Density-matrix bounds for trans-difluorodiazene (FNNF) as it twists about N1–N2, (8e, 8o)

The model geometry is planar C2h, with these bond lengths in Å: N1–F1, N2–F2 1.35; N1–N2 1.22. Angle: F1–N1–N2 107°. Dihedral: F1–N1–N2–F2 180°. From there the two halves turn rigidly about N1–N2, until the dihedral F1–N1–N2–F2 is θ = 0°, 30°, 60°, 90°, 120°, 150° and 180°. At each point H is the Coulomb Hamiltonian of 8 electrons in the 8 natural orbitals of a ¹A CASSCF/def2-SVP solution, with 12 inner orbitals (6 a, 6 b) kept full. This finite model is defined by its integrals in double precision, and its lower bounds say nothing about the continuum.

Orbitals at 180° (C2 labels; main atomic weights):
1 (a): σ(N1–N2); N 2p 91%
2 (b): σ(N–F); F 2p 56%, N 2p 40%
3 (a): σ(N–F); F 2p 69%, N 2p 29%
4 (a): π(N1–N2); N 2p 98%
5 (b): π*(N1–N2); N 2p 95%
6 (b): σ*(N–F); F 2p 38%, N 2p 35%
7 (a): mixed; N 2p 58%, F 2p 25%
8 (b): σ*(N1–N2); N 2p 70%, N 2s 25%

E(θ) is H's lowest singlet eigenvalue, in millihartree (mEh) from −307.321 hartree. The correlation energy will mean its depth below the restricted Hartree–Fock solution of H that is reached from Φ, the closed-shell determinant of these orbitals with most weight in that state. How do the lower bounds hold up along this path, and do MP2 or coupled cluster fall below them?

Energy bounds are rounded outwards (lower ones down, upper ones up), and MP2, CCSD and CCSD(T) energies towards E. The bounds' gaps, and the percentages that follow, come from the printed numbers.

⟨H⟩ is linear in the one- and two-electron density matrices (the moments), so its minimum under conditions that every state obeys is a lower bound, here certified in interval arithmetic. The minimizing moments are called the optimum. With annihilators a, occupations n = a†a and their total N, ⟨B†B⟩ ≥ 0 for any linear combination B of monomials aa (D), a†a† (Q) or a†a (G). For aaa (T1) or a†aa (T2), the three-electron terms cancel in ⟨B†B + BB†⟩ ≥ 0. The moments are spin-invariant, and obey the sum rules ⟨X(N − 8)⟩ = ⟨XS_z⟩ = 0 for X = 1 or a†a.

Full CI gives the trial state Ψ (¹A), which is numerically exact, so the gaps below are the lower bounds' own slack.
θ | natural occupations | weight of Φ | correlation energy | E ≤
0° | 1.98 1.96 1.96 1.92 0.08 0.05 0.04 0.02 | 0.91 | 163 | −147.532
30° | 1.98 1.96 1.96 1.91 0.09 0.05 0.04 0.02 | 0.90 | 166 | −137.231
60° | 1.98 1.96 1.95 1.87 0.13 0.04 0.04 0.02 | 0.88 | 173 | −94.105
90° | 1.98 1.95 1.95 1.15 0.85 0.05 0.05 0.02 | 0.54 | 219 | −25.514
120° | 1.98 1.96 1.95 1.87 0.14 0.05 0.04 0.02 | 0.88 | 176 | −90.691
150° | 1.98 1.96 1.95 1.91 0.09 0.05 0.04 0.02 | 0.90 | 167 | −145.217
180° | 1.98 1.96 1.96 1.92 0.08 0.05 0.03 0.02 | 0.91 | 164 | −164.500

Lower bounds, with each gap as a share of the correlation energy:
θ | DQ | DQG | DQG+T1 | DQG+T1+T2
0° | −1225 (661%) | −161.02 (8.3%) | −151.66 (2.5%) | −148.083 (0.34%)
30° | −1219 (652%) | −151.28 (8.5%) | −141.62 (2.6%) | −137.790 (0.34%)
60° | −1205 (642%) | −109.99 (9.2%) | −99.17 (2.9%) | −94.683 (0.33%)
90° | −1175 (525%) | −51.4 (12%) | −33.42 (3.6%) | −26.275 (0.35%)
120° | −1213 (638%) | −107.14 (9.3%) | −95.78 (2.9%) | −91.286 (0.34%)
150° | −1202 (633%) | −159.46 (8.5%) | −149.52 (2.6%) | −145.781 (0.34%)
180° | −1198 (630%) | −178.21 (8.4%) | −168.61 (2.5%) | −165.056 (0.34%)
mean seconds | 0.1 | 0.2 | 0.6 | 4.7

Next is the DQG optimum, uncertified. An eigenvalue is the least value of a condition's mean square over B with coefficients of norm 1 (– if above −10⁻⁵).
θ | DQG gap | largest difference from Ψ's occupations | T1 eigenvalue | T2 eigenvalue | gap closed by T1
0° | 13.488 | 0.012 | −0.0075 | −0.010 | 69%
30° | 14.049 | 0.015 | −0.0077 | −0.010 | 69%
60° | 15.885 | 0.023 | −0.0080 | −0.011 | 68%
90° | 25.886 | 0.024 | −0.011 | −0.019 | 69%
120° | 16.449 | 0.026 | −0.0084 | −0.012 | 69%
150° | 14.243 | 0.014 | −0.0083 | −0.011 | 70%
180° | 13.71 | 0.012 | −0.0086 | −0.012 | 70%

At 90°, where the DQG gap is largest in mEh, Ψ has the leading weights |22220000⟩ 0.539, |22202000⟩ 0.392, |21211010⟩ 0.010 (digits are occupations of that point's natural orbitals, in order). The DQG optimum violates T2, for example on orbitals 2, 3 [σ(N–F)], 5 [mixed] and 6, 7 [σ*(N–F)]. Take B₁ = a†₅↓a₇↑a₃↑ and B₂ = a†₅↓a₆↑a₂↑ (braces are anticommutators).
rounded mean of | Ψ | DQG
{B₁†, B₁} = n₃↑(1−n₅↓)n₇↑ + (1−n₃↑)n₅↓(1−n₇↑) = n₅↓ − n₃↑n₅↓ + n₃↑n₇↑ − n₅↓n₇↑ | 0.0110 | 0.0093
{B₂†, B₂} = n₂↑(1−n₅↓)n₆↑ + (1−n₂↑)n₅↓(1−n₆↑) | 0.0115 | 0.0085
{B₁†, B₂} = [(1−n₅↓) + n₅↓]a†₃↑a†₇↑a₆↑a₂↑ = a†₃↑a†₇↑a₆↑a₂↑ | 0.0093 | 0.0104
In the last column the cross term's size exceeds the Cauchy–Schwarz limit √(0.0093×0.0085) = 0.0089. For B = B₁ − B₂, ⟨B†B + BB†⟩ = 0.0093 + 0.0085 − 2×0.0104 = −0.0030, against 0.0039 in Ψ. Alone, this 2×2 block gains next to nothing.

That optimum also violates T1, for example on orbitals 4 [nonbonding], 5 [mixed] and 7 [σ*(N–F)]. Take B₁ = a₇↓a₇↑a₄↑ and B₂ = a₅↓a₅↑a₄↑.
rounded mean of | Ψ | DQG
{B₁†, B₁} = n₄↑n₇↑n₇↓ + (1−n₄↑)(1−n₇↑)(1−n₇↓) = 1 − n₄↑ − n₇↑ − n₇↓ + n₄↑n₇↑ + n₄↑n₇↓ + n₇↑n₇↓ | 0.4096 | 0.4223
{B₂†, B₂} = n₄↑n₅↑n₅↓ + (1−n₄↑)(1−n₅↑)(1−n₅↓) | 0.0028 | −0.0005
{B₁†, B₂} = [n₄↑ + (1−n₄↑)]a†₇↑a†₇↓a₅↓a₅↑ = a†₇↑a†₇↓a₅↓a₅↑ | 0.0093 | 0.0240
The last column's −0.0005 for B₂ is already impossible, and the cross term makes it worse. For B = B₁ − 11B₂, ⟨B†B + BB†⟩ = 0.4223 − 121×0.0005 − 22×0.0240 = −0.1662, against 0.5438 in Ψ. Alone, this 2×2 block gains next to nothing.

At 180°, Ψ has the leading weights |22220000⟩ 0.908, |22202000⟩ 0.032, |21120110⟩ 0.016. The DQG optimum violates T2, for example on orbitals 2, 3 [σ(N–F)] and 4 [π(N1–N2)]. Take B₁ = a†₃↓a₄↑a₂↑ and B₂ = a†₂↓a₄↑a₃↑.
rounded mean of | Ψ | DQG
{B₁†, B₁} = n₂↑(1−n₃↓)n₄↑ + (1−n₂↑)n₃↓(1−n₄↑) = n₃↓ − n₂↑n₃↓ + n₂↑n₄↑ − n₃↓n₄↑ | 0.0130 | 0.0162
{B₂†, B₂} = (1−n₂↓)n₃↑n₄↑ + n₂↓(1−n₃↑)(1−n₄↑) | 0.0089 | 0.0030
{B₁†, B₂} = −[n₄↑ + (1−n₄↑)]a†₂↑a†₂↓a₃↓a₃↑ = −a†₂↑a†₂↓a₃↓a₃↑ | −0.0096 | −0.0103
In the last column the cross term's size exceeds the Cauchy–Schwarz limit √(0.0162×0.0030) = 0.0070. For B = B₁ + 2B₂, ⟨B†B + BB†⟩ = 0.0162 + 4×0.0030 − 4×0.0103 = −0.0130, against 0.0102 in Ψ. Alone, this 2×2 block gives E ≥ −178.12, closing 0.7% of the gap.

That optimum also violates T1, for example on orbitals 2, 3 [σ(N–F)], 5 [π*(N1–N2)], 6 [σ*(N–F)] and 7 [mixed]. Take B₁ = a₇↑a₅↓a₃↑ and B₂ = a₆↑a₅↓a₂↑.
rounded mean of | Ψ | DQG
{B₁†, B₁} = n₃↑n₅↓n₇↑ + (1−n₃↑)(1−n₅↓)(1−n₇↑) = 1 − n₃↑ − n₅↓ − n₇↑ + n₃↑n₅↓ + n₃↑n₇↑ + n₅↓n₇↑ | 0.0142 | 0.0179
{B₂†, B₂} = n₂↑n₅↓n₆↑ + (1−n₂↑)(1−n₅↓)(1−n₆↑) | 0.0084 | 0.0007
{B₁†, B₂} = [n₅↓ + (1−n₅↓)]a†₃↑a†₇↑a₆↑a₂↑ = a†₃↑a†₇↑a₆↑a₂↑ | −0.0095 | −0.0087
In the last column the cross term's size exceeds the Cauchy–Schwarz limit √(0.0179×0.0007) = 0.0035. For B = B₁ + 2B₂, ⟨B†B + BB†⟩ = 0.0179 + 4×0.0007 − 4×0.0087 = −0.0141, against 0.0098 in Ψ. Alone, this 2×2 block gives E ≥ −178.13, closing 0.6% of the gap.

MP2, CCSD (iterated from the CISD amplitudes) and CCSD(T) are floating-point values for the same H, on the restricted Hartree–Fock solution that Φ relaxes to. A value below a lower bound is marked with the first rung that shows it. Unmarked values lie above E.
θ | HOMO–LUMO gap (hartree) | MP2 | CCSD | CCSD(T)
0° | 0.78 | −112.9 | −146.36 | −147.00
30° | 0.73 | −101.2 | −135.99 | −136.67
60° | 0.63 | −52.8 | −92.62 | −93.48
90° | 0.38 | 66.9 | −20.6 | −27.14 < DQG+T1+T2
120° | 0.61 | −48.4 | −89.39 | −90.06
150° | 0.73 | −109.1 | −144.08 | −144.65
180° | 0.78 | −129.9 | −163.40 | −163.95
CCSD(T) is below this H's exact energy at 90°, by at least −26.275 − (−27.14) = 0.865 mEh (0.39% of the correlation energy).

One point's lower bound and another's upper bound enclose E(90°) − E(180°), which the trial energies put at 138.986.
conditions | at least | at most | width over that
DQG | −51.4 − (−164.500) = 113.1 | −25.514 − (−178.21) = 152.696 | 28%
DQG+T1 | −33.42 − (−164.500) = 131.08 | −25.514 − (−168.61) = 143.096 | 8.6%
DQG+T1+T2 | −26.275 − (−164.500) = 138.225 | −25.514 − (−165.056) = 139.542 | 0.95%
DQG proves that 180° is the lowest of these points in this orbital space, whereas DQ cannot rule out 0°, 30°, 60°, 90°, 120° or 150°.